Zero-point energy of ⁹Be²⁸Si from local energies

The ³Σ⁻ state of ⁹Be²⁸Si, not rotating and with electron spin ignored, is modelled in cm⁻¹ on the whole line by

H = −7.147 d²/dx² + V, V = 10560y² + 1300y³ + 200y⁴, y = 1 − e⁻ˣ < 1.

Here x = 1.7(r − 2.15) for a bond length r in Å, and the reduced mass 6.8164 u gives the kinetic coefficient K = 7.147. V was fitted to CCSD(T)/def2-TZVPP energies from 1.81 to 2.72 Å (rms error 20 cm⁻¹ about its unrounded minimum) and made to keep a single well outside that range; the rounded numbers define H.

Enclose the lowest eigenvalue E₀, and test the spectroscopic formulas for ⁹Be²⁸Si against it. All claims are about this model, not about experiment.

Bounds, including any figure marked "at least", are rounded outwards (lower ones down, upper ones up). Slacks and percentages come from the printed numbers.

Expanding, V = 10560(x² − 0.8769x³ + 0.4176x⁴ + …). Perturbation theory then gives levels Y₀₀ + ωₑ(v + ½) − ωₑxₑ(v + ½)², with ωₑ = 2√(7.147·10560) = 549.444519, ωₑxₑ = 5.827290 and Dunham's constant Y₀₀ = −0.082914.

A Morse curve D(y − η)² has levels (2v + 1)√(KD)(1 − η) − K(v + ½)². With D = 8467 and η = −0.0038, V minus that curve is about −0.1223 − 64.35y + 2093y² + 1300y³ + 200y⁴, which is at least −0.62 (lowest at y = 0.015). So

E₀ ≥ √(7.147·8467)·1.0038 − 7.147/4 − 0.62 ≥ 244.5.

For A = d/dx + W(y), H = K A†A + U with U = V − KW² + K(1 − y)dW/dy, so E₀ ≥ min U. A linear W repeats the Morse comparison. A term wy² in W would cancel the 1300y³ at w ≈ 2.37, and keeps U bounded below for |w| < √(200/7.147) = 5.29. Take

W = −0.4384 + 38.412y + 2.365y²,
U ≈ 273.1569 − 0.01686y − 4.253y² + 1.47y³ + 160y⁴.

U has minima 273.1283 at y = −0.118 and 273.1290 at y = 0.113, so E₀ ≥ 273.128. That removes 99.8% of the Morse bound's slack. It is still 0.055 under the best upper bound below, 273.182712. In an uncertified grid solution the discarded K⟨A†A⟩ accounts for 3.2×10⁻⁵ cm⁻¹, and the rest is the mean of U above the bound.

From above, take φ = exp(−37.99x − 38.4e⁻ˣ). Integrating by parts, 76.8⟨yⁿ⁺¹⟩ = (0.82 − n)⟨yⁿ⟩ + n⟨yⁿ⁻¹⟩, so ⟨y⟩ = 0.01068, ⟨y²⟩ = 0.01299581, ⟨y³⟩ = 7.837×10⁻⁵ and ⟨y⁴⟩ = 0.0005054. The kinetic energy is 7.147·37.99/2, and

E₀ ≤ ⟨H⟩ ≈ 135.7573 + 137.2357 + 0.1019 + 0.1011, at most 273.196.

The local energy Hφ/φ ≈ 273.24 − 49.4y + 21.32y² + 1300y³ + 200y⁴ has variance σ² = 21.971. Also V ≥ 8500(y + 0.011)² − 6, which puts E₁ above 725.4. Temple's inequality, E₀ ≥ ⟨H⟩ − σ²/(E₁ − ⟨H⟩), then lowers ⟨H⟩ by 21.971/(725.4 − 273.196) ≈ 0.0486, to E₀ ≥ 273.147.

Now multiply φ by a polynomial F(y). Any positive ψ gives Barta's bound E₀ ≥ min Hψ/ψ, which is the factorization with W = −ψ′/ψ; a linear program chooses F for it. Temple's bound uses the F of lowest energy (Ritz's). Each slack is the distance below 273.182712, relative to the anharmonic shift |E₀ − ωₑ/2| = 1.54.

degree ≤ | Barta | slack | Temple | slack | Ritz (upper) | time
0 | −36634.7 | 2400000% | 273.147 | 2.3% | 273.196 | 200 ms
2 | −21737.8 | 1430000% | 273.149 | 2.2% | 273.196 | 400 ms
4 | −11844.4 | 787000% | 273.18254 | 0.011% | 273.182743 | 500 ms
6 | −4754.0 | 326000% | 273.182711 | 6.5×10⁻⁵% | 273.182713 | 900 ms
8 | −521.2 | 51600% | 273.182711 | 6.5×10⁻⁵% | 273.182712 | 1.1 s

Barta's certificate for degree ≤ 6 is F = 1 + 3.2988y + 4.5131y² + 3.2287y³ + 1.27028y⁴ + 0.2606y⁵ + 0.021896y⁶. Its local energy dips to −4749.06 at y = −4.765, −4753.91 at y = −2.794, −4712.29 at y = −1.737 and −4743.13 at y = −0.911, while φ has an rms width of 0.11 in y. Sturm's theorem shows that neither F nor (H + 4754)(Fφ)/φ has a root with y ≤ 1.

No Barta bound in the table passes Temple's for φ alone. For ⁹Be²⁸Si the best enclosure is 273.182711 ≤ E₀ ≤ 273.182712 cm⁻¹. Hence ωₑ/2 = 274.72 is too high by at least 1.5, ωₑ/2 − ωₑxₑ/4 = 273.2654 is too high by at least 0.082 and ωₑ/2 − ωₑxₑ/4 + Y₀₀ = 273.182523 is too low by at least 0.00018.

Gaps and ratios use the printed bounds unless stated. Intermediate decimals and uncertified values are each rounded from full precision, but the tested formulas use the printed constants. The final lower bound is the table's at degree 6, and the worked certificates are lower rungs.